The octupole polarizability of a well with a hard wall, in two dimensions

One particle moves in the 2D continuum with H = −½∇² + V and V = 40r²/(1 − r²)² − 10/(1 − r²) for r < 1, with a hard wall at r = 1. The positive function ψ = (1 − r²)⁵ solves Hψ = Eψ with E = 0, and so is the ground state. For W = r³ cos 3φ, bound α = 2⟨Wψ|(H − E)⁻¹|Wψ⟩/⟨ψ|ψ⟩ from both sides, using only averages in ψ. Bounds are rounded outwards. Widths are taken from the printed bounds; other table entries, intermediate steps and diagnostics use unrounded values.

As an exception, percentages come from the printed numbers.

The density ψ² has ⟨r⁴⟩ = 1/78, ⟨r⁶⟩ = 1/364 and ⟨r⁸⟩ = 1/1365. With u = rψ′/ψ, ⟨u²r⁴⟩ = 20/117, ⟨u²r⁶⟩ = 50/819 and ⟨u²r⁸⟩ = 20/819, and by parts ⟨2urᵏ⟩ = −(k + 2)⟨rᵏ⟩. The angular factor Y = cos 3φ has mean square 1/2, and −r²∇²Y = 9Y.

For a trial response Fψ, the energy above E is ½⟨|∇F|²⟩, so Hylleraas's principle reads α ≥ ⟨4FW − |∇F|²⟩. With F = f(r)Y this is (1/2)⟨4fr³ − f′² − 9f²/r²⟩. The best multiple of r³ gives Kirkwood's α ≥ (1/2)×(1/182)²/(3/13) = 1/15288 ≈ 6.541×10⁻⁵. Adding r⁵ gives the matrix [3/13, 6/91; 6/91, 34/1365] and source v = (1/182, 2/1365), so f = 5r³/174 − r⁵/58 and α ≥ (1/2)×(1/7540) = 1/15080 ≈ 6.6312×10⁻⁵.

From above, take any flow J that carries the induced charge, −∇·(ψ²J) = 2ψ²W. Then ⟨4FW − |∇F|²⟩ = ⟨|J|² − |J − ∇F|²⟩, so α ≤ ⟨|J|²⟩ (Thomson's principle), with no need for a gap. For J = aY r̂ + br∇Y, any a(r) fixes 9b = 2r⁴ + ra′ + (1 + 2u)a, and α ≤ (1/2)⟨a² + 9b²⟩. A purely angular flow gives α ≤ (2/9)⟨r⁸⟩ = 2/12285 ≈ 0.0001629. For a = cr², the bound is (1/18)[4/1365 − 2×(5/182)c + Bc²], with B = 4×(20/117) − 18×(1/78) = 53/117. At c = 45/742 it is α ≤ 197/2804760 ≈ 7.024×10⁻⁵. Two terms have B = [53/117, 110/819; 110/819, 202/4095] and the source 5v, so a = 5r²/58 − 5r⁴/58 and α ≤ 1/15080 ≈ 6.6313×10⁻⁵.

With n terms on each side (powers 3, 5, 7, 9, … in f, and one lower in a):
n | ms | α ≥ | α ≤ | width/α
1 | 0.8 | 0.0000654 | 0.0000703 | 7.4%
2 | 2 | 1/15080 | 1/15080 | 0

The bounds meet, so J = ∇F and α is exact. Kirkwood's value, 1/15288, is 1.4% too low. Read backwards with the last row, Unsöld's α ≤ 2⟨W²⟩/Δ limits the gap Δ from E to this channel's spectrum to at most 41.43.